Boundary terms in a cluster bound for the spinless t–V model on a chain with triangles and two sites per cell at n = 5/6

Spinless fermions move on an infinite one-dimensional lattice with sites A and B in each cell. Each cell's bonds, with the far end's cell offset in brackets, are of three types:
  α: A–B
  β: A–B(1), B–A(1)
  γ: B–B(1)
Coordination numbers are 3 for A, and 5 for B.

  H = Σ_bonds [−t T_ij + V n_i n_j],

with T_ij = c†_i c_j + h.c. and n_i = c†_i c_i. Here t = 1 and V = 1.5. There are n = 5/6 fermions per site, or 5/3 per cell, and e is the ground-state energy per site.

Take the cluster A0 B0 A1 B1 A2 B2 A3 B3, with sites numbered 1 to 8 in that order. Sites are named by position, so B1 is site B of cell 1. Which equalities between the means of equivalent operators raise its lower bound on e most, starting from equal weights?

Bounds are rounded outwards (lower ones down, upper ones up). Gaps and percentages come from the printed numbers.

Averaging a ground state over the lattice's symmetries keeps its energy and gives equivalent terms equal means. So if a cluster operator h has the same total coefficient, for each type of term, as one cell of H − μ Σ n_i, then 2e − (5/3)μ = ⟨h⟩, which is at least the lowest level λ of h over all sectors of particle number. Each bound has its own best μ, and a cluster's means refer to a mixture of the lowest states of h with the right density. The cluster has the bonds α 12 34 56 78, β 14 23 36 45 58 67, γ 24 46 68. Equal weights give
  h = −0.25(T_12 + T_34 + T_56 + T_78) − (1/3)(T_14 + T_23 + T_24 + T_36 + T_45 + T_46 + T_58 + T_67 + T_68) + 0.375(n_1 n_2 + n_3 n_4 + n_5 n_6 + n_7 n_8) + 0.5(n_1 n_4 + n_2 n_3 + n_2 n_4 + n_3 n_6 + n_4 n_5 + n_4 n_6 + n_5 n_8 + n_6 n_7 + n_6 n_8) − μ[0.25(n_1 + n_2 + n_3 + n_4 + n_5 + n_6 + n_7 + n_8)],
and e ≥ 1.2432 at μ ≈ 8.08. The largest sector has 70 states. Some of the means that should agree are (uncertified)
  T_12 −0.046, T_34 0.014;
  n_1 n_2 0.949, n_3 n_4 0.407;
  T_14 0.196, T_23 0.004, T_36 0.233;
  n_1 n_4 0.405, n_2 n_3 0.930, n_3 n_6 0.391;
  T_24 0.274, T_46 0.660;
  n_2 n_4 0.389, n_4 n_6 0.061;
  n_1 0.983, n_3 0.962;
  n_2 0.967, n_4 0.422.

Upper bounds come from trial states. Uncorrelated sites, filled at random, have energy 25/12. A Hartree–Fock state with about equal densities on equivalent sites gives e ≤ 1.4838. Matrix-product states of bond dimension 16 and 40 give e ≤ 1.4773 and 1.4772. A gap is the distance from a lower bound to 1.4772, relative to the energy 25/12 − 1.4772 ≈ 0.6061 gained over the uncorrelated sites.

If operators F and G are equivalent in the lattice, a multiple of F − G may be added to h, and the best one forces ⟨F⟩ = ⟨G⟩. Below, operators are averaged over the permutations generated by (1 7)(2 8)(3 5)(4 6). For the five types of operator whose means disagree most, among simple ones on up to three orbitals, imposing just the most violated relation gives
  n_2 − n_4, with mean 0.545: e ≥ 1.4276;
  n_1 n_2 − n_3 n_4, with mean 0.542: e ≥ 1.4357;
  n_2 n_3 − n_3 n_6, with mean 0.539: e ≥ 1.4258;
  n_1 n_2 n_3 − n_3 n_4 n_5, with mean 0.537: e ≥ 1.4350;
  n_2 n_5 − n_1 n_6, with mean 0.516: e ≥ 1.4047.
Each step below makes such trials and keeps the best, reoptimizing all coefficients. An arrow is a translation, and ~ another symmetry.
step | F | G | their sites | ⟨F⟩, ⟨G⟩ before | both after | lower bound | its rise as a share of the starting gap
1 | n_1 n_2 | n_3 n_4 | A0 B0 → A1 B1 | 0.949, 0.407 | 0.667 | 1.4357 | 82%
2 | n_3 T_78 | n_1 T_56 | A1 A3 B3 → A0 A2 B2 | −0.010, −0.130 | −0.091 | 1.4407 | 2.1%
3 | n_3 T_14 | n_1 T_23 | A1 A0 B1 ~ A0 B0 A1 | 0.119, 0.077 | 0.100 | 1.4445 | 1.6%
4 | n_3 T_24 | n_3 T_46 | A1 B0 B1 ~ A1 B1 B2 | 0.586, 0.533 | 0.564 | 1.4450 | 0.2%
5 | n_3 T_25 | n_3 T_16 | A1 B0 A2 ~ A1 A0 B2 | −0.025, −0.087 | −0.060 | 1.4476 | 1.1%
6 | n_4 T_56 | n_4 T_12 | B1 A2 B2 ~ B1 A0 B0 | −0.090, −0.094 | −0.093 | 1.4481 | 0.2%
7 | n_2 T_56 | n_4 T_78 | B0 A2 B2 → B1 A3 B3 | −0.072, −0.079 | −0.077 | 1.4482 | 0.04%

Steps 2, 3, 4, 5, 6 and 7 bring in operators that h did not contain. Rounded to three decimals, the final certificate, at μ = 7.901, adds to h
  1.136(n_1 n_2 − n_3 n_4) + 0.948(n_3 T_78 − n_1 T_56) + 0.25(n_3 T_14 − n_1 T_23) + 0.112(n_3 T_24 − n_3 T_46) + 0.104(n_3 T_25 − n_3 T_16) + 0.46(n_4 T_56 − n_4 T_12) + 0.093(n_2 T_56 − n_4 T_78).
With 0, 1, 2, … fermions the lowest levels are about 0.00, −3.08, −5.56, −7.41, −9.34, −10.06, −10.272, −10.272, −9.80. The proved minimum gives e ≥ [−10.2718 + 7.901 × 5/3]/2 ≥ 1.4482.

Optimizing the weights of H's terms imposes 10 relations and gives 1.4483. Whole families add next to nothing to that. The trials were of n_k T_ij, T_ij, n_i n_j and n_k n_i n_j, alone and in combination.

The gap 0.0289 of the best bound splits among the terms of H by the difference of their uncertified means:
term | coefficient per site | mean in the bound | in the best trial state | part of the gap
T_ij on α bonds | −0.5 | −0.0989 | −0.0814 | −0.0088
n_i n_j on α bonds | 0.75 | 0.6667 | 0.6668 | 0.0001
T_ij on β bonds | −1 | 0.0885 | 0.0741 | 0.0144
n_i n_j on β bonds | 1.5 | 0.6674 | 0.6676 | 0.0003
T_ij on γ bonds | −0.5 | 0.5682 | 0.5277 | 0.0203
n_i n_j on γ bonds | 0.75 | 0.3604 | 0.3640 | 0.0027
These approximate parts add up to 0.0290.

Result: 1.4483 ≤ e ≤ 1.4772, a gap of 4.8%. The lower bound comes from optimizing the weights of H's terms, by a separate certificate that is not shown. The best mean-field energy found, 1.4838, is too high by 0.0066 to 0.0355.